Bound states of a network with nine attractive vertices and one lead

The wires are AB, BC, CJ, DE, DF, EJ, FH, HI, HJ, IK of length 1; AE, BD, DG of length 2. A half-infinite lead starts at J. A continuous ψ has the energy ∫ψ′² + Σαψ(vertex)², with α = −1 at A, B, C, D, E, F, G, I and K; α = 0 at H and J. Count the levels λ = −κ² below the continuum, and bound them.

Bounds on λ and κ are rounded outwards (lower ones down, upper ones up), and for the supersolution κ coth κℓ is rounded down and κ/sinh κℓ up. Percentages and factors come from the printed bounds, and are rounded up.

For given vertex values, named after the vertices, the least energy is approached with ψ linear on the wires and nearly constant on the leads:

A²/2 + 3B²/2 + C² + 2D² + 3E²/2 + F² − G²/2 + 3H² + I² + 3J² − 2AB − AE − 2BC − BD − 2CJ − 2DE − 2DF − DG − 2EJ − 2FH − 2HI − 2HJ − 2IK
= −(1/2)(G + D)² + (1/2)(A − 2B − E)² + (C − B − J)² + (F − D − H)² + (I − H − K)² − (K + H)² + 2(H − D/2 − J/2)² − (3/2)(B + D/3 + 2E/3 + 2J/3)² + (7/6)(D − 4E/7 − J/7)² + (9/7)(E − J/3)² + 2J².

With three negative squares, there are exactly three negative levels.

Cutting every wire at its midpoint lowers all levels, and forcing ψ = 0 at a vertex's neighbours raises the lowest. Either way, each attractive vertex is left at the centre of a star, whose κ solves one equation.

vertex | cut star | pinned star
A | κ[tanh(κ/2) + tanh(κ)] = 1, κ ≤ 0.888 | unbound: Σ1/ℓ = 3/2 ≥ 1
B, E | κ[2 tanh(κ/2) + tanh(κ)] = 1, κ ≤ 0.745 | unbound: Σ1/ℓ = 5/2 ≥ 1
C, F, I | κ[2 tanh(κ/2)] = 1, κ ≤ 1.044 | unbound: Σ1/ℓ = 2 ≥ 1
D | κ[2 tanh(κ/2) + 2 tanh(κ)] = 1, κ ≤ 0.602 | unbound: Σ1/ℓ = 3 ≥ 1
G | κ[tanh(κ)] = 1, κ ≤ 1.2 | κ[coth(2κ)] = 1, κ ≥ 0.957
K | κ[tanh(κ/2)] = 1, κ ≤ 1.544 | unbound: Σ1/ℓ = 1 ≥ 1

So −2.39 ≤ λ₁ ≤ −0.915.

For given vertex values, the least energy plus κ²∫ψ² is a quadratic form. Its matrix Q has the diagonal α + κ×(leads) + Σκ coth κℓ and the off-diagonals −κ/sinh κℓ. At κ = 1.15, (κ coth κℓ, κ/sinh κℓ) is (1.406, 0.810) for ℓ = 1; (1.173, 0.233) for ℓ = 2. Rounded down and applied to (1, 1, 2, 2, 2, 7, 3, 12, 51, 3, 102), Q gives

A: 1.579×1 − 0.810×1 − 0.233×2 = 0.303
B: 2.985×1 − 0.810×(1 + 2) − 0.233×2 = 0.089
C: 1.812×2 − 0.810×(1 + 3) = 0.384
D: 4.158×2 − 0.233×(1 + 3) − 0.810×(2 + 7) = 0.094
E: 2.985×2 − 0.233×1 − 0.810×(2 + 3) = 1.687
F: 1.812×7 − 0.810×(2 + 12) = 1.344
G: 0.173×3 − 0.233×2 = 0.053
H: 4.218×12 − 0.810×(7 + 51 + 3) = 1.206
I: 1.812×51 − 0.810×(12 + 102) = 0.072
J: 5.368×3 − 0.810×(2 + 2 + 12) = 3.144
K: 0.406×102 − 0.810×51 = 0.102

Such a positive vector with no negative row (a supersolution) makes Q positive semidefinite, so λ₁ ≥ −1.3225. In general Q has one negative pivot for each level below −κ². Take the pivots from A to K.

At κ = 1.146 they are 1.57, 2.56, 1.55, 4.12, 2.77, 1.64, 0.154, 3.81, 1.63, 4.47, 1.7×10⁻⁵, and at 1.145 the negative one is K's −0.0013, so −1.3134 ≤ λ₁ ≤ −1.3110.
At κ = 0.99 they are 1.34, 2.10, 1.27, 3.62, 2.35, 1.39, 0.0014, 2.03, 1.25, 0.177, −2.30, and at 0.989 the negative ones are H's −1.2 and K's −0.14, so −0.9801 ≤ λ₂ ≤ −0.9781.
At κ = 0.697 they are 0.945, 1.20, 0.603, 2.64, 1.21, 0.855, −0.324, 2.59, 0.985, −0.273, 0.085, and at 0.696 the negative ones are G's −0.33, J's −0.33 and K's −0.044, so −0.4859 ≤ λ₃ ≤ −0.4844.

Against those upper bounds, κ² of the deepest cut stars overstates the binding energies by at most 82%, 48% and a factor of 2.3, and the supersolution, with κ set just above the numerical ground state's, overstates the first by at most 0.88%.

With R the inverse of the zero-energy form's matrix, changing one α by −1/Rᵥᵥ makes that form singular, and a level passes through zero.

vertex | α | Rᵥᵥ | the count becomes
A | −1 | 3/2 | 4 for α < −5/3
B | −1 | 1/2 | 4 for α < −3
C | −1 | 1 | 4 for α < −2
D | −1 | 7/6 | 4 for α < −13/7 ≈ −1.86
E | −1 | 5/6 | 4 for α < −11/5
F | −1 | 9/2 | 4 for α < −11/9 ≈ −1.22
G | −1 | −5/6 | 2 for α ≥ 1/5
H | 0 | 1 | 4 for α < −1
I | −1 | 0 | 3 for every α
J | 0 | 1/2 | 4 for α < −2
K | −1 | 0 | 3 for every α